The monomer–dimer gas on a two-dimensional net with coordination 5 and 6

The infinite net has sites A, B, C and D in each cell (r₁,r₂). The bonds are A–B, A–B(1,0), A–C, A–C(0,−1), A–D, A–D(0,−1), B–C, B–D, B–D(0,−1), C–D, C–D(1,0) and their translates, where a bare letter means cell 0. Dimers cover bonds, no two sharing a site, with activity z = 1/4. Bound the pressure p = lim (ln Z)/N per site.

Bounds are rounded outwards (lower ones down, upper ones up). Gaps and percentages come from the printed numbers.

By Heilmann–Lieb the matching polynomial's roots are real, with squares x ≤ 4(6 − 1) = 20. So p is the mean of g(x) = ½ ln(1 + (1/4)x), whose derivatives alternate in sign. By Godsil, ⟨xᵏ⟩ counts closed walks of length 2k on the tree of self-avoiding paths.

From A or D, the paths of 1, 2, … steps number 6, 26, 108, 434, 1730, and the closed walks of 2, 4, … steps 6, 6² + 4×4 + 2×5 = 62, 6³ + 2×6×26 + 4×4² + 2×5² + 108 = 750, then 9788 and 133616.
From B or C, the paths of 1, 2, … steps number 5, 24, 100, 402, 1614, and the closed walks of 2, 4, … steps 5, 5² + 4×5 + 4 = 49, 5³ + 2×5×24 + 4×5² + 4² + 100 = 581, then 7515 and 102125.
With six rings of 3 bonds per cell, the mean first departs from that on the tree of all non-reversing paths at k = 3: 1349/2 − 6×6/4 = 1331/2.

For k = 0, 1, …, the moments mₖ = ⟨xᵏ⟩ begin 1, 11/2, 111/2, 1331/2, 17303/2, 235741/2, 3312111/2, 47558879/2. The means of (20 − x)xᵏ begin 29/2, 109/2, 889/2, 9317/2, 110319/2, 1402709/2.

A Gauss, Radau or Lobatto rule replaces the spectrum by a few weighted nodes with the same moments up to order K, fixing none, one or both ends of x's range as nodes. The others are the roots of a polynomial that is orthogonal under the weight which vanishes at those ends. The rule integrates a Hermite interpolant of g, whose remainder has one sign, so rules with a node at 0 give lower bounds and the others upper bounds.
K = 1: Lobatto gives (29/40) g(0) + (11/40) g(20), so p ≥ 0.246.
   Gauss gives g(11/2), so p ≤ 0.433.
K = 2: Radau gives (101/222) g(0) + (121/222) g(111/11), so p ≥ 0.343.
   Radau gives (841/942) g(109/29) + (101/942) g(20) ≈ 0.296 + 0.096, so p ≤ 0.392.
K = 3: Lobatto gives (695/1778) g(0) + 0.5642 g(889/109) + (58/1291) g(20) ≈ 0 + 0.3136 + 0.0402, so p ≥ 0.353.
   Gauss, from the roots of 101x² − 1441x + 2320, gives 0.6546 g(1.850) + 0.3454 g(12.42) ≈ 0.1244 + 0.2439, so p ≤ 0.369.
K = 4: Radau, from the roots of 145x² − 2662x + 9317, gives 0.2923 g(0) + 0.4652 g(4.707) + 0.2425 g(13.65) ≈ 0 + 0.1809 + 0.1800, so p ≥ 0.3609.
   Radau, from the roots of 3475x² − 43323x + 56308, gives 0.5948 g(1.474) + 0.38638 g(10.993) + 0.01879 g(20) ≈ 0.0933 + 0.2553 + 0.0168, so p ≤ 0.3654.
K = 5: Lobatto, from the roots of 112616x² − 1870979x + 5633551, gives 0.26427 g(0) + 0.44470 g(3.9503) + 0.28315 g(12.664) + 0.0078849 g(20) ≈ 0 + 0.1527 + 0.2020 + 0.0071, so p ≥ 0.3618.
   Gauss, from the roots of 43576x³ − 982069x² + 5397689x − 4182288, gives 0.4780 g(0.9237) + 0.3422 g(7.218) + 0.1798 g(14.40) ≈ 0.0497 + 0.1764 + 0.1372, so p ≤ 0.3633.

Gaps are relative to the last row's midpoint, p ≈ 0.363, and K = 9 is skipped.
K | p ≥ | p ≤ | gap/p
6 | 0.36250 | 0.36300 | 0.14%
7 | 0.36259 | 0.36277 | 0.050%
8 | 0.362676 | 0.362733 | 0.016%
10 | 0.3626962 | 0.3627032 | 0.0019%
11 | 0.3626975 | 0.3627000 | 0.00069%
These rules and 11 exact moments took 0.8 s. The Mayer series begins 11/16 − 111/128 + 1331/768 − 17303/4096 ≈ −2.671, with growing terms. Over a range of z, K = 8 gives:
z | p ≥ | p ≤
1/16 | 0.134809 | 0.134810
1/8 | 0.228622 | 0.228625
1/4 | 0.362676 | 0.362733
1/2 | 0.53800 | 0.53865
1 | 0.7504 | 0.7543
5/2 | 1.074 | 1.094

The covered share of the sites is ρ = ⟨zx/(1 + zx)⟩. Its derivatives in x alternate too, and the rules without the top node are Padé approximants. These are the first few.
ρ ≤ 11z/(2 + 11z) ≤ 0.5790
ρ ≥ 121z/(22 + 222z) ≥ 0.3903
ρ ≤ (1111z + 4640z²)/(202 + 2882z + 4640z²) ≤ 0.4683
ρ ≥ (1595z + 13187z²)/(290 + 5324z + 18634z²) ≥ 0.4390
ρ ≤ (479336z + 5965823z² + 8364576z³)/(87152 + 1964138z + 10795378z² + 8364576z³) ≤ 0.4506
K = 11 gives 0.447361 ≤ ρ ≤ 0.447388. The Bethe approximation, which ignores rings, gives p ≈ 0.36356, and that lies 0.24% of p above the upper bound.